A sum of squares for a Heisenberg magnet on a graph of six sites and six bonds

Site i has spin sᵢ and spin vector Sᵢ (ħ = 1). Enclose the lowest eigenvalue E₀ of
  H = S₁·S₂ + S₂·S₃ + 3S₂·S₄ + 3S₂·S₅ + S₄·S₆ + S₅·S₆, with all spins 1/2

Bounds are rounded outwards (lower ones down, upper ones up). Percentages come from the rounded numbers as printed.

The aim is to write the energy as a constant plus squares A†A, whose means cannot be negative. Write [i j] for 4Sᵢ·Sⱼ. For spins ½, [i j]² = 3 − 2[i j] and [i j][j k] + [j k][i j] = 2[i k]. H is unchanged by the site permutations (1 3) and (4 5). Average the ground state over the group that these generate, and write ≃ between operators that then have equal means. Let K = 4H ≃ 2[1 2] + 6[2 4] + 2[4 6], and take
  A₁ = 11 + [1 2] + [2 3] + 3[2 4] + 2[2 5] + [2 6]
    A₁² = 169 + 20[1 2] + 20[2 3] + 48[2 4] + 36[2 5] + 20[2 6] + 2[1 3] + 6[1 4] + 4[1 5] + 2[1 6] + 6[3 4] + 4[3 5] + 2[3 6] + 12[4 5] + 6[4 6] + 4[5 6] ≃ 169 + 40[1 2] + 84[2 4] + 20[2 6] + 2[1 3] + 20[1 4] + 4[1 6] + 12[4 5] + 10[4 6]
  A₂ = 8 − [1 5] + 2[2 5] + 2[5 6]
    A₂² = 91 − 18[1 5] + 24[2 5] + 24[5 6] − 4[1 2] − 4[1 6] + 8[2 6] ≃ 91 − 18[1 4] + 24[2 4] + 24[4 6] − 4[1 2] − 4[1 6] + 8[2 6]
Let W = A₁² + A₂², and compare it with the energy term by term:
operator | coefficient in W | in 18K
[1 2] | 40 − 4 = 36 | 36
[2 4] | 84 + 24 = 108 | 108
[4 6] | 10 + 24 = 34 | 36
[2 6] | 20 + 8 = 28 | 0
[1 3] | 2 | 0
[1 4] | 20 − 18 = 2 | 0
[1 6] | 4 − 4 = 0 | 0
[4 5] | 12 | 0
1 | 169 + 91 = 260 | 0
So 18K ≃ W − 260 + 2[4 6] − 28[2 6] − 2[1 3] − 2[1 4] − 12[4 5]. As ⟨W⟩ ≥ 0 and each bracket is −3 or 1, 4E₀ ≥ (−260 − 6 − 28 − 2 − 2 − 12)/18 = −155/9 ≥ −17.2223.

For an upper bound, take the state with
  S₂ + S₆ (spin 1) and S₄ + S₅ (spin 1) coupled to spin 0, with scalar product −2
  S₁ᶻ = S₃ᶻ = 1/2
In a group of sites at its largest spin p, Sᵢ acts as sᵢ/p times the group's spin, and an inner bond gives sᵢsⱼ. A bond between separate factors of the state gives ⟨Sᵢᶻ⟩⟨Sⱼᶻ⟩. This gives ⟨H⟩ = 3·(−1/2) + 3·(−1/2) − 1/2 − 1/2 = −4.

Hence −4.3056 ≤ E₀ ≤ −4, a gap of 7.6% of the trial energy's depth below the spectrum's mean (at 0). Numerically (uncertified) E₀ ≈ −4.1765, so the upper bound has 58% of the slack.